Band minimum with Rashba spin–orbit coupling, in a square lattice with plane group p4

A spin-½ particle in the infinite plane has H = p² + p₁σy − p₂σx + V, where p₁ and p₂ are the components of −i∇ along ∇x and across it (on the side of ∇y), and

V = C₁ + 1.5 C₂
C₁ = cos(2x + y) + cos(x − 2y)
C₂ = cos(2x − y) + cos(x + 2y)

Lengths are in units of a/2π and energies of (2πħ/a)²/2m, for a square of side a. Reciprocal vectors G = (h, j) have integer entries, and |G|² = h² + j². Bound its least energy E₁ over all Bloch vectors.

Bounds are rounded outwards (lower ones down, upper ones up), and squared distances are rounded up. Percentages come from the printed numbers.

Term by term, V ≥ v = −(1×2 + 1.5×2) = −5. First bound E₀, the least energy of p² + V, whose eigenfunction is positive and so fully symmetric.

function | t = p² | mean square
f₁ = 1 | 0 | 1
f₂ = cos x cos y | 2 | 1/4
f₃ = cos 2x + cos 2y | 4 | 1
f₄ = cos(2x + y) + cos(x − 2y) | 5 | 1
f₅ = cos(2x − y) + cos(x + 2y) | 5 | 1
f₆ = cos(3x + y) + cos(x − 3y) | 10 | 1
f₇ = cos 4x + cos 4y | 16 | 1
f₈ = cos 3x cos 3y | 18 | 1/4
f₉ = cos(4x − 2y) + cos(2x + 4y) | 20 | 1

C₁f₁ = f₄
C₂f₁ = f₅
Vf₁ = f₄ + 1.5 f₅
C₁f₅ = f₂ + (1/2) f₃ + (1/2) f₇ + f₈
C₂f₅ = f₁ + f₆ + (1/2) f₉
Vf₅ = 1.5 f₁ + f₂ + 0.5 f₃ + 1.5 f₆ + 0.5 f₇ + f₈ + 0.75 f₉

Orthogonal to f₁ and f₅, p² + V ≥ t + v ≥ 1 − 5 = −4. So E = −4.001 is a lower bound if the Schur complement of p² + V − E on f₁ and f₅ is nonnegative. Each other function lowers that by at most the product of its couplings over t + v − E, which leaves [[a, b], [b, c]], with
a = 4.001 − 1/4.001 ≥ 3.751
c = 9.001 − 0.25/1.001 − 0.25/3.001 − 2.25/9.001 − 0.25/15.001 − 0.25/17.001 − 0.5625/19.001 ≥ 8.3569
b = 1.5
As a > 0 and ac ≥ b², E₀ ≥ −4.001. From above, f₁ + u f₅ has energy (3 u + 5 u²)/(1 + u²), and u = −0.28 gives E₀ ≤ −0.415. More functions give −0.8071 ≤ E₀ ≤ −0.8070.

Without V the least energy is min [p² − |p|] = −0.25, so E₁ ≥ −5.250. Multiplying the minimizing spinor plane wave by that eigenfunction gives E₁ ≤ E₀ − 0.25 ≤ −1.057. Completing squares, H = (p₁ + 0.5σy)² + (p₂ − 0.5σx)² − 0.5 + V. A gauge field, even a matrix one, can't bring the kinetic energy below that of the spinor's modulus, so this diamagnetic inequality gives E₁ ≥ E₀ − 0.5 ≥ −1.308. Or give a share s of p² to the spin terms and the rest to V, and add the two parts' least energies. These rows include the best of s = 0.1, 0.2, …, 0.9:

s | spin part ≥ | lattice part ≥ | E₁ ≥
0.1 | −2.500 | −0.950 | −3.450
0.3 | −0.834 | −1.324 | −2.158
0.5 | −0.500 | −1.814 | −2.314

V's symmetries, with the spin turned to match, and time reversal leave 1/4 of the zone, a triangle with corners Γ = (0, 0), M = (1/2, 1/2) and M′ = (1/2, −1/2). Keep 354 spinor waves, and use H ≥ p² − |p| − 5 on the rest, with |p| ≥ |G| − max |k|, in a Schur complement at energy 0.5, to get a lower matrix. Cut the domain into cells, and let μ be the lower matrix's least eigenvalue at k, which is at most the lowest band there. For any point c, μ − |k − c|² is concave in k, so its least value at the corners bounds the whole cell. With rounded entries, eight triangles give E₁ ≥ −1.275:

corners | μ there | c | squared distance to c | least difference
Γ, (1/4, 0), (1/4, −1/4) | −1.228, −1.233, −1.238 | (0.14, −0.14) | 0.040, 0.032, 0.025 | −1.268
Γ, (1/4, 1/4), (1/4, 0) | −1.228, −1.238, −1.233 | (0.14, 0.14) | 0.040, 0.025, 0.032 | −1.268
(1/4, −1/4), (1/2, −1/4), M′ | −1.238, −1.243, −1.245 | (0.39, −0.38) | 0.037, 0.029, 0.027 | −1.275
(1/4, −1/4), (1/2, 0), (1/2, −1/4) | −1.238, −1.238, −1.243 | (0.39, −0.14) | 0.032, 0.032, 0.025 | −1.270
(1/4, 0), (1/4, 1/4), (1/2, 0) | −1.233, −1.238, −1.238 | (0.38, 0.12) | 0.032, 0.034, 0.029 | −1.272
(1/4, 0), (1/2, 0), (1/4, −1/4) | −1.233, −1.238, −1.238 | (0.38, −0.12) | 0.032, 0.029, 0.034 | −1.272
(1/4, 1/4), (1/2, 1/4), (1/2, 0) | −1.238, −1.243, −1.238 | (0.39, 0.14) | 0.032, 0.025, 0.032 | −1.270
(1/4, 1/4), M, (1/2, 1/4) | −1.238, −1.245, −1.243 | (0.39, 0.38) | 0.037, 0.027, 0.029 | −1.275

Ritz's value at (1/2, −7/16), found by the bisection below, gives E₁ ≤ −1.244553. The slack is the distance to the best upper bound, as a share of E₀ − E₁ ≈ 0.438. Now bisect the worst cell repeatedly, each half keeping its parent's bound if that is better. Here the corner values and distances aren't rounded.

method | E₁ ≥ | slack | time
diamagnetic | −1.308 | 14% | –
sharing, s = 0.3 | −2.158 | 209% | –
one triangle | −1.495 | 57% | 0.2 s
eight triangles | −1.273 | 6.5% | 1.7 s
30 triangles | −1.2509 | 1.4% | 7.2 s
120 triangles | −1.24488 | 0.075% | 28 s
500 triangles | −1.244564 | 0.0025% | 120 s

So −1.244564 ≤ E₁ ≤ −1.244553. At Γ the band is at least −1.228, so the minimum isn't there. The spin terms gain between 1.74 and 1.76 times what they do without V. At other couplings:

spin–orbit terms times | E₀ − E₁ | without V | a near-best k
0.5 | [0.108, 0.109] | 0.063 | (0.19, 0.19)
1 | [0.437, 0.438] | 0.250 | (0.50, −0.44)
1.5 | [0.946, 0.948] | 0.563 | (0.25, −0.25)